A ground-state bootstrap for a spin-½ chain of period two with YY, XZ, ZX and X terms

Each cell n ∈ ℤ has two spins ½, with Pauli matrices (Xₙ, Yₙ, Zₙ) and (X′ₙ, Y′ₙ, Z′ₙ), and

H = Σₙ [−Y′ₙYₙ₊₁ − 2 XₙZ′ₙ + 0.5 ZₙX′ₙ + X′ₙ + 1.5 Xₙ].

Without a trial state, bound ⟨ZₙXₙ₊₁⟩ and the energy per cell, e, in every translation-invariant ground state.

Bounds are rounded outwards (lower ones down, upper ones up). Widths and percentages come from the printed bounds.

A ground state is stationary and no local operator A can lower its energy, so ⟨[H, A]⟩ = 0 and ⟨A†[H, A]⟩ ≥ 0. For example,

[H, Xₙ] = 2i(Y′ₙ₋₁Zₙ + 0.5YₙX′ₙ),
[H, Zₙ] = 2i(−1.5Yₙ − Y′ₙ₋₁Xₙ + 2YₙZ′ₙ),
[H, X′ₙ] = 2i(−2XₙY′ₙ + Z′ₙYₙ₊₁),
[H, Z′ₙ] = 2i(−Y′ₙ − 0.5ZₙY′ₙ − X′ₙYₙ₊₁).

A semidefinite program over locally translation-invariant density matrices on four spins (ordered 1, 1′, 2, …) gives only ⟨ZₙXₙ₊₁⟩ ≥ −1. Each line adds one equation, or the real part of one inequality, rescaled and with its strings translated to the origin. It was picked for its gain and brevity, from up to 12 violated ones tried at that step. Its value at the previous optimum and the program's new bound follow.
- A = X′₁ + iX₁Y′₁: ⟨X′₁ − 4X₁Z′₁ − 2Y′₁Y₂⟩ ≤ −4 (was 0.00), and now ⟨ZₙXₙ₊₁⟩ ≥ −0.667.
- A = Y₁X′₁X₂: ⟨X₁X₂ − 3Z₁X′₁X₂ − Y₁X′₁Y₂X′₂⟩ = 0 (was −3.00), and now ⟨ZₙXₙ₊₁⟩ ≥ −0.570.
- A = 2Y₁X′₁ − iY₁Y′₁ − iZ₁X′₁: ⟨9X₁ + X′₁ + 3Z′₁ + 6X₁Z′₁ + 2Z₁X′₁ − 6Y′₁Y₂ − 4X₁Y′₁Y₂⟩ ≤ −6 (was 2.93), and now ⟨ZₙXₙ₊₁⟩ ≥ −0.522.
- A = Y₁Z′₁X₂: ⟨4Z₁X₂ + 2Y₁Y′₁X₂ − 3Z₁Z′₁X₂ − Y₁Z′₁Y₂X′₂⟩ = 0 (was −3.27), and now ⟨ZₙXₙ₊₁⟩ ≥ −0.297.

Starting afresh from ⟨ZₙXₙ₊₁⟩ ≤ 1:
- A = X′₁ + iX₁Y′₁: ⟨X′₁ − 4X₁Z′₁ − 2Y′₁Y₂⟩ ≤ −4 (was 0.00), and now ⟨ZₙXₙ₊₁⟩ ≤ 0.667.
- A = 2Y₁X′₁ − iY₁Y′₁ − iZ₁X′₁: ⟨9X₁ + X′₁ + 3Z′₁ + 6X₁Z′₁ + 2Z₁X′₁ − 6Y′₁Y₂ − 4X₁Y′₁Y₂⟩ ≤ −6 (was 1.33), and now ⟨ZₙXₙ₊₁⟩ ≤ 0.499.
- A = Y₁X₂: ⟨3Z₁X₂ − X₁X′₁X₂ + 2Y₁Y′₁Z₂ − 4Z₁Z′₁X₂ + Y₁Y₂X′₂⟩ = 0 (was 2.94), and now ⟨ZₙXₙ₊₁⟩ ≤ 0.277.
- A = Y₁X′₁X₂: ⟨X₁X₂ − 3Z₁X′₁X₂ − Y₁X′₁Y₂X′₂⟩ = 0 (was 1.79), and now ⟨ZₙXₙ₊₁⟩ ≤ 0.213.

Starting afresh from e ≤ 3.913:
- A = Y₁ − iZ₁ + iZ₁Z′₁: ⟨17X₁ + 2X′₁ − 14Z′₁ − 18X₁Z′₁ − 2Y₁Y′₁ + 2Z₁X′₁ − 6Y′₁Y₂ + 4Y′₁Y₂Z′₂⟩ ≤ −14 (was 46.60), and now e ≤ 0.377.
- A = X′₁ − iY′₁ + 2iX₁Y′₁: ⟨8X₁ − 10X′₁ − 16Z′₁ + 8X₁X′₁ + 24X₁Z′₁ − Z₁X′₁ + 10Y′₁Y₂⟩ ≥ 16 (was −27.74), and now e ≤ −0.153.
- A = Y₁X′₁ − 2iY₁Y′₁ − 2Z₁Y′₁: ⟨27X₁ + 16X′₁ + 12Z′₁ + 16X₁X′₁ + 12X₁Z′₁ + 4Y₁Y′₁ + 5Z₁X′₁ − 10Y′₁Y₂⟩ ≤ −24 (was 56.54), and now e ≤ −1.920.

The state may be averaged over complex conjugation and over the Pauli strings that commute with H, which settles many equations. With the remaining ones that fit the window (for single strings A within it), and the inequalities of all A on k adjacent spins, the bounds are as follows. Widths are those of e, relative to the estimate |e| ≈ 3.9074 from the trial state below.

spins | k | equations | ⟨ZₙXₙ₊₁⟩ | e | width / |e| | time
3 | 1 | 4 | −0.854 to 0.822 | −4.006 to −0.671 | 85% | 0.07 s
4 | 2 | 30 | −0.142 to −0.123 | −3.914 to −3.830 | 2.1% | 0.2 s
5 | 3 | 70 | −0.13302 to −0.13270 | −3.90756 to −3.90713 | 0.011% | 3 s

A matrix-product state of bond dimension 16 has ⟨ZₙXₙ₊₁⟩ = −0.1329 and proves e ≤ −3.9074. On five spins:

conditions | ⟨ZₙXₙ₊₁⟩
equations only | −0.507 to 0.503
equations, k = 1 | −0.311 to 0.340
equations, k = 2 | −0.1363 to −0.1295
equations, k = 3 | −0.13302 to −0.13270
e ≤ −3.9074 only | −0.155 to −0.111
equations, k = 3, e ≤ −3.9074 | −0.13302 to −0.13284

The interval from commutators, of width 0.00032, is 138 times narrower than the one from the trial energy, of width 0.044. On five spins positivity alone gives e ≥ −3.90819, and commutators raise that to −3.90756, closing about 80% of its gap to −3.9074. Without a trial state, the best bounds are −0.13302 ≤ ⟨ZₙXₙ₊₁⟩ ≤ −0.13270 and −3.90756 ≤ e ≤ −3.90713. They come from the first table's row for five spins. The programs' certificates are not printed.